Bounds on the magnetization curve of the spin-1 Heisenberg antiferromagnet on a five-coordinated tetragonal net, J = (1, 1, 1/3)

Spins 1 sit on an infinite five-coordinated tetragonal net. Its 3D cell has eight sites (A1 to A8), and A8(0,0,−1) is A8 shifted by (0,0,−1) cells. Each cell's 20 bonds form three symmetry classes:
class 1, J₁ = 1: A1–A2, A3–A4, A5–A6, A7–A8 (making dimers)
class 2, J₂ = 1: A1–A8, A1–A8(0,0,−1), A2–A7, A2–A7(0,0,−1), A3–A6, A3–A6(0,0,1), A4–A5, A4–A5(0,0,1) (making chains)
class 3, J₃ = 1/3: A1–A3, A1–A3(0,0,−1), A2–A4(−1,1,0), A2–A4(−1,1,−1), A5–A8(1,0,0), A5–A8(1,0,−1), A6–A7(0,−1,0), A6–A7(0,−1,−1) (making chains)
H = Σ J Sᵢ·Sⱼ − h Σ Sᶻᵢ counts each bond once, with ħ = 1. Bound the ground-state energy per site e at every h ≥ 0, and the field h* at which all spins become polarized.

Decimal bounds and ranges are rounded outwards (lower ends down, upper ends up). Gaps and the trial energy's size come from the rounded bounds.

Let c₁, c₂, c₃ be the mean of ⟨S·S⟩ over each class, and m that of ⟨Sᶻ⟩. Then e = (1/2)c₁ + c₂ + (1/3)c₃ − hm. A piece with total spin T has Tᶻ ≤ T, so any rising line under its levels, plotted against T, is an operator inequality in Tᶻ. Averaged over the piece's symmetry copies, it holds for these means in any state. S₁, S₂, … are a piece's spins as listed, and a sum of spins shares its letter with its quantum number.

The bond A1–A2 has levels −2, −1, 1 at T = 0, 1, 2, so c₁ ≥ max[−2, 2m − 2, 4m − 3].
The bond A1–A8 likewise gives c₂ ≥ max[−2, 2m − 2, 4m − 3].
The bond A1–A3 likewise gives c₃ ≥ max[−2, 2m − 2, 4m − 3].
(a) On the four-arm star {A1, A2, A3, A8, A8(0,0,−1)}, K = S₂+S₃+S₄+S₅ and T = S₁+K give S₁·K = (1/2)T(T+1) − (1/2)K(K+1) − 1. Its lowest level for each T is −2, −3, −4, −5, −1, 4 at T = 0, 1, 2, 3, 4, 5, and Tᶻ averages to 5m. So
  c₁ + 2c₂ + c₃ ≥ max[−5, 20m − 17, 25m − 21].
(b) On the square {A1, A7, A2, A8} (opposite corners first), K = S₁+S₂, L = S₃+S₄ and T = K+L give K·L = (1/2)T(T+1) − (1/2)L(L+1) − (1/2)K(K+1). Its lowest level for each T is −6, −5, −3, 0, 4 at T = 0, 1, 2, 3, 4, and Tᶻ averages to 4m. So
  2c₁ + 2c₂ ≥ max[−6, 4m − 6, 8m − 7, 12m − 9, 16m − 12].
(c) The square {A1, A6, A3, A3(0,0,−1)} (opposite corners first) has the levels of (b), and Tᶻ averages to 4m. So
  2c₂ + 2c₃ ≥ max[−6, 4m − 6, 8m − 7, 12m − 9, 16m − 12].

Minimizing e under these, with c₁ ≤ 1, c₂ ≤ 1, c₃ ≤ 1 and |m| ≤ 1, gives a broken line:
h | optimal c₁, c₂, c₃ | optimal m | e ≥
0 to 2/3 | −1, −2, 0 | 0 | −5/2
2/3 to 11/3 | −1, −3/2, −1 | 1/4 | −7/3 − (1/4)h
11/3 to 17/3 | −1/2, −1, −1/2 | 1/2 | −17/12 − (1/2)h
17/3 to 22/3 | 0, 0, 0 | 3/4 | −(3/4)h
above 22/3 | 1, 1, 1 | 1 | 11/6 − h
As e is concave in h, and its slope is at least −1, only the corners need proof, each by a positive combination of the inequalities:
  h = 0: e = (1/6)c₂ + (1/3)(c₁ + 2c₂ + c₃) + (1/6)(c₁ + c₂) ≥ −1/3 − 5/3 − 1/2 = −5/2
  h = 2/3: e = (1/6)(c₂ − 2m) + (1/3)(c₁ + 2c₂ + c₃) + (1/6)(c₁ + c₂ − 2m) ≥ −1/3 − 5/3 − 1/2 = −5/2
  h = 11/3: e = (1/6)(c₂ − 2m) + (1/2)(c₁ + c₂ − 4m) + (1/3)(c₂ + c₃ − 4m) ≥ −1/3 − 7/4 − 7/6 = −13/4
  h = 17/3: e = (1/6)(c₂ − 4m) + (1/2)(c₁ + c₂ − 6m) + (1/3)(c₂ + c₃ − 6m) ≥ −1/2 − 9/4 − 3/2 = −17/4
  h = 22/3: e = (1/2)(c₁ − 4m) + (c₂ − 4m) + (1/3)(c₃ − 4m) ≥ −3/2 − 3 − 1 = −11/2

Trial states give upper bounds. In the cone state the spins have azimuth 0° at A1, 180° at A2, 180° at A3, 0° at A4, 180° at A5, 0° at A6, 0° at A7, 180° at A8, advancing by 180°, 180° and 0° per cell along the axes, and one polar angle θ. So e ≤ −(11/6) sin²θ + (11/6) cos²θ − h cos θ, which is least at cos θ = (3/22)h, up to 1.
State 1 has all spins up: c₁ = 1, c₂ = 1, c₃ = 1 and m = 1, so e ≤ 11/6 − h.

The pieces are added one at a time below. Gaps are relative to 1.833, the size of the trial energy at h = 0. The last column is what the inequalities allow once e is at most the trial energy, before that is rounded.
h | e ≥ from bonds | with (a) | with (b) | with (c) | e ≤ | gap | m over its saturated value
0 | −3.667 | −2.667 | −2.500 | −2.500 | −1.833 (cone) | 36% | ≤ 0.39
2 | −3.667 | −3.042 | −2.896 | −2.834 | −2.106 (cone) | 40% | ≤ 0.59
4 | −3.834 | −3.834 | −3.584 | −3.417 | −2.924 (cone) | 27% | 0.12 to 0.78
6 | −4.834 | −4.834 | −4.584 | −4.500 | −4.287 (cone) | 12% | 0.44 to 0.91

Above h = 22/3 the lower bound equals the polarized state's energy, so h* ≤ 22/3 < 7.334. The cone is lower than that state up to h = 22/3. So h* = 22/3 exactly.